Ising model on the rectangular lattice: how to share the energy among clusters

The infinite rectangular lattice consists of the integer points (x, y), with metric R² = x² + 2y². Each site has a spin σ = ±1, and H = Σ J σᵢσⱼ, counting each pair once, with couplings labelled by symmetry class.

class | R² | example | pairs per site
1 | 1 | (0,0) to (1,0) | 1
2 | 2 | (0,0) to (0,1) | 1
4 | 4 | (0,0) to (2,0) | 1
5 | 6 | (0,0) to (2,1) | 2

Bound the ground-state energy per site, E₀, for (J₁, J₂, J₄, J₅) = (5, 1, 3, 3), (3, −1, 1, 3) and (8, 6, −1, −3).

With spatial averages C = ⟨σᵢσⱼ⟩, the energy per site is E = J₁C₁ + J₂C₂ + J₄C₄ + 2J₅C₅. If a cluster's energy ε averages to E over its symmetry images, then E₀ ≥ min ε. Equal shares divide each coefficient by the number of such terms in the cluster. Optimized shares, from a linear program, move weight between terms that are congruent under the lattice's symmetries. Consistent marginals also allow differences of congruent products that are not in H, which average to zero too. Every bound is checked exactly on all states. The clusters need not be nested, and a site's letter also stands for its value.

sites | cluster | terms in C₁, C₂, C₄, C₅ | states up to symmetry
6 | a (0,0), b (1,0), c (2,0), d (0,1), e (1,1), f (2,1) | 4, 3, 2, 2 | 24
8 | a (−1,0), b (0,0), c (1,0), d (2,0), e (−1,1), f (0,1), g (1,1), k (2,1) | 6, 4, 4, 4 | 76
10 | a (−1,0), b (0,0), c (1,0), d (2,0), e (3,0), f (−1,1), g (0,1), k (1,1), l (2,1), m (3,1) | 8, 5, 6, 6 | 288
12 | a (−2,0), b (−1,0), c (0,0), d (1,0), e (2,0), f (3,0), g (−2,1), k (−1,1), l (0,1), m (1,1), o (2,1), p (3,1) | 10, 6, 8, 8 | 1072

The 6-site cluster can be checked by hand. The table below lists its states up to symmetry and a flip of all spins, with their sums of the terms in C₁, C₂, C₄, C₅, and their energies.
For (5, 1, 3, 3), equal shares for (C₁, C₂, C₄, C₅) are (5/4, 1/3, 3/2, 3), which gives ε₁ ≥ −9.
For (3, −1, 1, 3), equal shares are (3/4, −1/3, 1/2, 3), which gives ε₂ ≥ −8.
For (8, 6, −1, −3), equal shares are (2, 2, −1/2, −3), which gives ε₃ ≥ −11.

abcdef | sums of its terms | 12ε₁ | 12ε₂ | 2ε₃
++++++ | 4, 3, 2, 2 | 180 | 108 | 14
+++++− | 2, 1, 0, 0 | 34 | 14 | 12
++++−+ | 0, 1, 2, 2 | 112 | 80 | −10
++++−− | 2, −1, 0, 0 | 26 | 22 | 4
+++−+− | 0, −1, 2, −2 | −40 | −56 | 6
+++−−− | 4, −3, 2, −2 | 12 | −12 | 14
++−++− | 0, 3, −2, −2 | −96 | −96 | 26
++−+−+ | −2, −1, 0, 0 | −34 | −14 | −12
++−+−− | 0, 1, −2, −2 | −104 | −88 | 18
++−−++ | 0, −1, −2, 2 | 32 | 64 | −14
++−−+− | −2, 1, 0, 0 | −26 | −22 | −4
++−−−+ | 0, −3, −2, 2 | 24 | 72 | −22
+−++−+ | −4, 3, 2, 2 | 60 | 36 | −18
+−+−+− | −4, −3, 2, −2 | −108 | −84 | −18

For (5, 1, 3, 3), take σ = −1 only where x + y ≡ 0 mod 2 (2-site cell). Its moments (C₁, C₂, C₄, C₅) are (−1, −1, 1, −1), so E₀ ≤ −9. The table gives a lowest state of each cluster under equal shares, and its lower bounds. Gaps, in brackets, are relative to the ordering energy (a uniformly random configuration’s energy minus this one’s), 9. Consistent marginals gain nothing over optimized shares on these clusters. An entry “same” repeats the bound to its left.

sites | lowest state | equal | optimized
6 | +−+−+− | −9 | same
8 | +−−++−−+ | −29/3 (7.4%) | −9
10 | +−+−+−+−+− | −9 | same
12 | +−+−+−−+−+−+ | −9 | same

So E₀ = −9. On 8 sites equal shares pick +−−++−−+, which, averaged over the cluster's symmetries, gives ⟨bc⟩ = 1 but ⟨ab⟩ = −1, although these are congruent.

For (3, −1, 1, 3), take σ = −1 only where x ≡ 0, 1 mod 4 (4-site cell). Its moments are (0, 1, −1, −1), so E₀ ≤ −8. Gaps, in brackets, are relative to the ordering energy, 8. Consistent marginals gain nothing over optimized shares on these clusters.

sites | lowest state | equal | optimized
6 | ++−++− | −8 | same
8 | +−−++−−+ | −9 (13%) | −8
10 | ++−−+++−−+ | −8 | same
12 | +−−++−+−−++− | −43/5 (7.5%) | −8

So E₀ = −8.

For (8, 6, −1, −3), take σ = −1 only where x + 2y ≡ 0, 1 mod 4 (4-site cell). Its moments are (0, −1, −1, 1), so E₀ ≤ −11. Gaps, in brackets, are relative to the ordering energy, 11. Consistent marginals gain nothing over optimized shares on these clusters.

sites | lowest state | equal | optimized
6 | ++−−−+ | −11 | same
8 | +−−+−++− | −41/3 (24%) | −11
10 | +−++−−+−−+ | −35/3 (6.1%) | −11
12 | +−−++−−++−−+ | −63/5 (15%) | −11

So E₀ = −11.

The linear programs for the two largest clusters took 0.1 s on 10 sites and 0.8 s on 12 sites.